10 repelling beads joined by 9 springs into a tree

Classical beads a to j move in three dimensions. Each of the springs ab, bc, cd, ci, cj, de, dg, dh, ef has the energy r²/2, and each of the 45 pairs of beads adds 1/r², r being their distance. Springs can cross. Enclose the lowest energy E₀.

Bounds are rounded outwards (lower ones down, upper ones up), the best c down, and energies in other dimensions up. Unless stated otherwise, gaps come from the printed bounds.

For any w > 0, 1/r² ≥ m(w) − wr²/2 with m = √(2w), and equality at w = 2/r⁴. Giving each pair a weight w leaves Σ m(w) plus a quadratic form in the positions, with the matrix Ω = L − L(w), where L is the springs' graph Laplacian and L(w) that of the weights. So Ω ⪰ 0 proves E₀ ≥ Σ m(w).

Equal weights. The degrees are 1, 2, 4, 4, 2, 1, 1, 1, 1, 1, and det(λ − L) = λ(λ − 1)²(λ³ − 7λ² + 13λ − 5)(λ⁴ − 9λ³ + 21λ² − 13λ + 2). Its lowest nonzero root, 0.233, must cover the eigenvalue 10w of L(w), so w = 0.0233 and E₀ ≥ 9.71.

Paths. There are 9, 14, 15, 6, 1 pairs at graph distances D = 1, 2, 3, 4, 5. Try w = c/D⁴. By Cauchy–Schwarz a pair's r² is at most D times the sum of r² along a shortest path, so it loads each spring there by c/D³, shared equally among such paths. The loads, divided by c, are
cd: 1 + 6/8 + 11/27 + 6/64 + 1/125 = 2.2592
bc de: 1 + 4/8 + 6/27 + 4/64 + 1/125 = 1.7927
ci cj dg dh: 1 + 3/8 + 4/27 + 1/64 = 1.5388
ab ef: 1 + 1/8 + 3/27 + 3/64 + 1/125 = 1.291
Loads up to 1 keep Ω ⪰ 0, so c ≈ 0.4426. The unrounded c gives m ≈ 0.9409, 0.2352, 0.1045, 0.0588, 0.0376 and E₀ ≥ 13.71. Testing Ω directly allows c = 0.5873, for 15.80.

Free weights. E is convex in the Gram matrix of the beads, so its minimum in 9 dimensions is easy to find, and its unrounded distances give the best w, here rounded down.
pairs | D | r | w | m | r in 3D
ab ef | 1 | 1.271 | 0.765 | 1.2369 | 1.27
bc de | 1 | 1.455 | 0.446 | 0.9445 | 1.46
cd | 1 | 1.637 | 0.278 | 0.7457 | 1.65
ci cj dg dh | 1 | 1.363 | 0.579 | 1.0761 | 1.36
ac df | 2 | 2.725 | 0.0362 | 0.2691 | 2.73
bd ce | 2 | 2.739 | 0.0355 | 0.2665 | 2.76
bi bj eg eh | 2 | 2.180 | 0.0885 | 0.4207 | 2.16
cg ch di dj | 2 | 2.505 | 0.0507 | 0.3184 | 2.52
gh ij | 2 | 2.094 | 0.104 | 0.4561 | 2.08
ad cf | 3 | 3.922 | 0.00845 | 0.1300 | 3.95
ai aj fg fh | 3 | 3.257 | 0.0177 | 0.1881 | 3.23
be | 3 | 3.742 | 0.0102 | 0.1428 | 4.10
bg bh ei ej | 3 | 3.439 | 0.0142 | 0.1685 | 3.26
gi gj hi hj | 3 | 3.242 | 0.0181 | 0.1903 | 3.07–3.71
ae bf | 4 | 4.843 | 0.00363 | 0.0852 | 5.34
ag ah fi fj | 4 | 4.517 | 0.0048 | 0.0980 | 4.26
af | 5 | 5.863 | 0.00169 | 0.0581 | 6.59
Ω has the diagonal 0.14, 0.534, 1.936, 1.936, 0.534, 0.14, 0.105, 0.105, 0.105, 0.105, and exact elimination finds only the positive pivots 0.140, 0.140, 0.188, 0.314, 0.217, 0.0006, 0.0006, 0.0005, 0.0005. So E₀ ≥ 17.563. Weights of 14 digits (<0.01 s) give 17.575, and with the best of 150 descents in 3D,
17.575 ≤ E₀ ≤ 17.607.

Relative to the upper bound, the gap is 45% with equal weights, 22% with paths, 10% with the best c and 0.18% with free weights. The relaxed optimum spans 5 dimensions (numerically), with Σx² = 29.0, 5.75, 4.82, 2.19, 2.19 along its principal axes. The trial has Σx² = 33.1, 7.75, 4.34. Of the gap, from unrounded values, 0.8% is the quadratic form Ω, and the tangents lose 99.2%, led by the rows of gi (51.7%), bg (12.8%) and ae (10.4%). The best energies found in 1D (27.271) and in 2D (18.039) obey the same bound.